An electron in a hard sphere with a magnetic field

In atomic units and without spin, H = ½(p + A)², with A = 2(−y, x, 0), in the continuum ball r < 1, with ψ = 0 at its wall. Enclose E, the lowest level with L_z = −2 and even parity in z. Levels are counted within that sector.

Bounds are rounded outwards (lower ones and floors down, upper ones up). Gaps come from the printed numbers.

Split off U = 2(x² + y²), which is at least 0 in the ball. The rest, including 2L_z, separates, and local energies bound its first levels:
level | orbital | at least
1 | 3d | 12.60
2 | 5g | 29.47
3 | 4d | 37.35

Try f = r²(1 − r)Y(2, −2), where Y(ℓ, m) are normalized spherical harmonics with Condon–Shortley signs.
  (x² + y²)Y(2, −2) = r²[(6/7)Y(2, −2) − (2√3/21)Y(4, −2)], and ⟨r²⟩ = 28/55.
With ⟨½p²⟩ = 18, E ≤ 18 − 4 + 48/55 ≤ 14.88, and the variance is 134.3. Temple's bound E ≥ ⟨H⟩ − variance/(ρ − ⟨H⟩) needs a floor ρ under level 2 but above ⟨H⟩, and 29.47 is one.

With ρ = 29.47 as the floor for level 2, the single function f gives about 14.873 − 134.3/14.60, so E ≥ 5.6. Two orthogonal functions, each normalized, do better:
function | row of H | row of H² | coefficient
r²(1 − r)Y(2, −2) | 14.873, 6.830 | 355.513, 783.149 | 30
r²(1 − r)(r − 7/10)Y(2, −2) | 6.830, 44.964 | 783.149, 3706.986 | −7
That mixture has ⟨H⟩ ≈ 12720.336/949 ≈ 13.404, ⟨H²⟩ ≈ 172681.434/949 ≈ 181.961 and variance 2.29, so 13.26 ≤ E ≤ 13.41.

Lehmann's lower bound is Temple's for the best mixture. Here it and Ritz's upper bound use polynomials in r, x, y and z that vanish at the wall, and Δ ≈ 16.7 is the distance to level 2.
degree | functions | Lehmann from 29.47 | Ritz | gap/Δ | seconds, given the matrices
3 | 1 | 5.6 | 14.9 | 0.56 | 0.004
4 | 2 | 13.26 | 13.40 | 0.0084 | 0.003
5 | 4 | 13.294 | 13.367 | 0.0044 | 0.004
6 | 6 | 13.35539 | 13.35585 | 2.8e-5 | 0.004
7 | 9 | 13.35548 | 13.35583 | 2.1e-5 | 0.004
9 | 16 | 13.35579912 | 13.35579961 | 2.9e-8 | 0.004

The best function has ⟨x² + y²⟩ ≈ 0.371 (f has 0.436), and its largest weights are 0.999916 on Y(2, −2) and 8.4e-5 on Y(4, −2) (uncertified).

Scaling the applied field:
factor | steps in s | level 2's floor before | after | lower | upper
0.1 | 0 | 33.07 | 33.07 | 16.2162 | 16.2163
0.3 | 0 | 32.27 | 32.27 | 15.4763 | 15.4764
0.7 | 0 | 30.67 | 30.67 | 14.1760 | 14.1761
1 | 0 | 29.47 | 29.47 | 13.3557 | 13.3558
1.3 | 0 | 28.27 | 28.27 | 12.6654 | 12.6655